Ground-state bootstrap of a triangle of quartic oscillators

On the whole of ℝ³, with ħ = 1, H = ½(p_x² + p_y² + p_z²) + V and
  V = 0.5(x² + y² + z²) + (x⁴ + y⁴ + z⁴) + 0.25(x − y)² + (xz + yz) + 0.5x.
Bound the ground energy E₀ on both sides.

Bounds, including derived ones, are rounded outwards (lower ones down, upper ones up). Widths, growth factors and percentages come from the printed numbers, and keep two significant digits.

Expanded, V = x⁴ + y⁴ + z⁴ + 0.75x² − 0.5xy + xz + 0.75y² + yz + 0.5z² + 0.5x. The partial derivatives of V are
  V_x = 4x³ + 1.5x − 0.5y + z + 0.5
  V_y = 4y³ − 0.5x + 1.5y + z
  V_z = 4z³ + x + y + z
Stationarity, ⟨[H, O]⟩ = 0, gives
  O = xp_x: ⟨p_x²⟩ = 4⟨x⁴⟩ + 1.5⟨x²⟩ − 0.5⟨xy⟩ + ⟨xz⟩ + 0.5⟨x⟩
  O = yp_y: ⟨p_y²⟩ = 4⟨y⁴⟩ − 0.5⟨xy⟩ + 1.5⟨y²⟩ + ⟨yz⟩
  O = zp_z: ⟨p_z²⟩ = 4⟨z⁴⟩ + ⟨xz⟩ + ⟨yz⟩ + ⟨z²⟩
  O = p_x: 4⟨x³⟩ + 1.5⟨x⟩ − 0.5⟨y⟩ + ⟨z⟩ + 0.5 = 0
  O = p_y: 4⟨y³⟩ − 0.5⟨x⟩ + 1.5⟨y⟩ + ⟨z⟩ = 0
So E₀ = ⟨ε⟩, with ε = 3x⁴ + 3y⁴ + 3z⁴ + 1.5x² − xy + 2xz + 1.5y² + 2yz + z² + 0.75x.

Every state has ⟨O†O⟩ ≥ 0, and the ground state also has ⟨O†[H, O]⟩ ≥ 0, as O cannot lower its energy. For O = ∂_x + W, with a polynomial W, these are ⟨P⟩ ≥ 0 and ⟨N⟩ ≥ 0, where
  P = xV_x + W² − W_x, N = ½V_xx − 2WV_x + 0.5|∇W|², and likewise in the other variables.

From below:
  O = ∂_x + 0.2 + 1.6x − 0.2y + 0.3z − 0.3x²: P₁ = 4.09x⁴ − 0.96x³ + 0.12x²y − 0.18x²z + 3.94x² − 1.14xy + 1.96xz + 0.04y² − 0.12yz + 0.09z² + 1.74x − 0.08y + 0.12z − 1.56
  O = ∂_y − 0.2x + 1.6y + 0.3z: P₂ = 4y⁴ + 0.04x² − 1.14xy − 0.12xz + 4.06y² + 1.96yz + 0.09z² − 1.6
  O = ∂_z + 0.3x + 0.3y + 1.5z + 0.1x² + 0.1z²: P₃ = 0.01x⁴ + 0.02x²z² + 4.01z⁴ + 0.06x³ + 0.06x²y + 0.3x²z + 0.06xz² + 0.06yz² + 0.3z³ + 0.09x² + 0.18xy + 1.9xz + 0.09y² + 1.9yz + 3.25z² − 0.2z − 1.5
  ε − 0.5P₁ − 0.5P₂ − 0.5P₃ = 0.95x⁴ − 0.01x²z² + y⁴ + 0.995z⁴ + 0.45x³ − 0.09x²y − 0.06x²z − 0.03xz² − 0.03yz² − 0.15z³ − 0.535x² + 0.05xy + 0.13xz − 0.595y² + 0.13yz − 0.715z² − 0.12x + 0.04y + 0.04z + 2.33
This equals 1.89 + vᵀGv, where the positive pivots of G's Gaussian elimination show that it is a sum of squares:
  v = (z², y², x², z, y, x, 1), G = [0.995, 0, −0.005, −0.075, −0.015, −0.015, −0.44; 0, 1, 0, 0, 0, 0, −0.32; −0.005, 0, 0.95, −0.03, −0.045, 0.225, −0.33; −0.075, 0, −0.03, 0.165, 0.065, 0.065, 0.02; −0.015, 0, −0.045, 0.065, 0.045, 0.025, 0.02; −0.015, 0, 0.225, 0.065, 0.025, 0.125, −0.06; −0.44, −0.32, −0.33, 0.02, 0.02, −0.06, 0.44], pivots ≈ 1.0, 1.0, 0.95, 0.16, 0.018, 0.037, 0.0098
Hence E₀ ≥ 1.89.

From above:
  O = ∂_x + 2.7x: N₄ = −21.6x⁴ − 2.1x² + 2.7xy − 5.4xz − 2.7x + 4.395
  O = ∂_y + 2.7y: N₅ = −21.6y⁴ + 2.7xy − 2.1y² − 5.4yz + 4.395
  O = ∂_z + 2.8z: N₆ = −22.4z⁴ − 5.6xz − 5.6yz + 0.4z² + 4.42
  −ε − 0.19N₄ − 0.19N₅ − 0.18N₆ + 0.08V_x + 0.02V_y − 0.03V_z = 1.104x⁴ + 1.104y⁴ + 1.032z⁴ + 0.32x³ + 0.08y³ − 0.12z³ − 1.101x² − 0.026xy + 0.034xz − 1.101y² + 0.034yz − 1.072z² − 0.157x − 0.04y + 0.07z − 2.4257
This equals −3.35 + vᵀGv:
  v = (z², y², x², z, y, x, 1), G = [1.032, 0, 0, −0.06, 0, 0, −0.56; 0, 1.104, 0, 0, 0.04, 0, −0.57; 0, 0, 1.104, 0, 0, 0.16, −0.58; −0.06, 0, 0, 0.048, 0.017, 0.017, 0.035; 0, 0.04, 0, 0.017, 0.039, −0.013, −0.02; 0, 0, 0.16, 0.017, −0.013, 0.059, −0.0785; −0.56, −0.57, −0.58, 0.035, −0.02, −0.0785, 0.9243], pivots ≈ 1.0, 1.1, 1.1, 0.045, 0.031, 0.017, 0.020
Hence E₀ ≤ 3.35.

Give weight 1 to x, y and z and weight 2 to each momentum. Both conditions, for all O up to a total weight, and stationarity, for products of two such O, form a semidefinite program in the moments. Its least and greatest ⟨H⟩ bound E₀, and its duals are checked exactly. The width between the bounds is relative to the zero-point energy, E₀ − min V ≈ 2.69.

constraints | free moments | lower | upper | width | seconds
⟨V⟩ with position moments only | 34 | −0.2227 | none | — | 0.02
weight 2, without ⟨O†[H, O]⟩ ≥ 0 | 28 | 2.00 | none | — | 0.04
weight 2 (13 operators) | 46 | 2.00 | 3.26 | 0.47 | 0.09
weight 3 (32 operators) | 134 | 2.4607 | 2.507 | 0.017 | 1
weight 4 (71 operators) | 263 | 2.464453 | 2.46500 | 2.0×10⁻⁴ | 26

Trial states give E₀ ≤ 2.504 (Hartree product) and E₀ ≤ 2.464470 (24 oscillator states a variable). The bootstrap's upper bound passes the first at weight 4.

With constraints left out at weight 3, each bound's distance from the opposite end of the best interval, [2.464453, 2.464470], grows by the factor in brackets:

restriction | lower | upper
⟨O†O⟩ only without momenta | 1.05 (×380) | 3.15 (×16)
⟨O†O⟩ only to weight 2 | 2.00 (×120) | 3.26 (×19)
no O of weight 3 acts on x | 2.32 (×38) | 2.74 (×6.5)
no O of weight 3 acts on y | 2.31 (×41) | 2.74 (×6.5)
no O of weight 3 acts on z | 2.29 (×46) | 2.77 (×7.2)

The same constraints bound other means. The further columns are uncertified.

mean of | certified at weight 3 | a loose optimum at weight 2, without ⟨O†[H, O]⟩ ≥ 0 | Hartree product state
x | [−0.141, −0.123] | −0.097 | −0.13
y | [−0.036, −0.017] | −0.013 | −0.026
z | [0.030, 0.055] | 0.020 | 0.042
x² | [0.2588, 0.2689] | 0.33 | 0.26
y² | [0.2453, 0.2550] | 0.33 | 0.25
z² | [0.260, 0.275] | 0.37 | 0.26
xy | [0.0203, 0.0294] | 0.056 | 0.0034
yz | [−0.043, −0.032] | −0.087 | −0.0011
xz | [−0.047, −0.035] | −0.087 | −0.0055

The variance of y is at least 0.244, so the dipole sum rule makes its polarizability at least 4 × 0.244² ≥ 0.238. A Gaussian with variances 0.24, 0.24 and 0.25, centred at (−0.12, −0.02, 0.04), gives E₀ ≤ 2.5288, above the best upper bound by 2.4% of the zero-point energy. The harmonic approximation min V + ½Σω, with min V ≈ −0.2227 and ω ≈ 1.313, 1.983, 2.210, gives 2.5303, which is provably too high.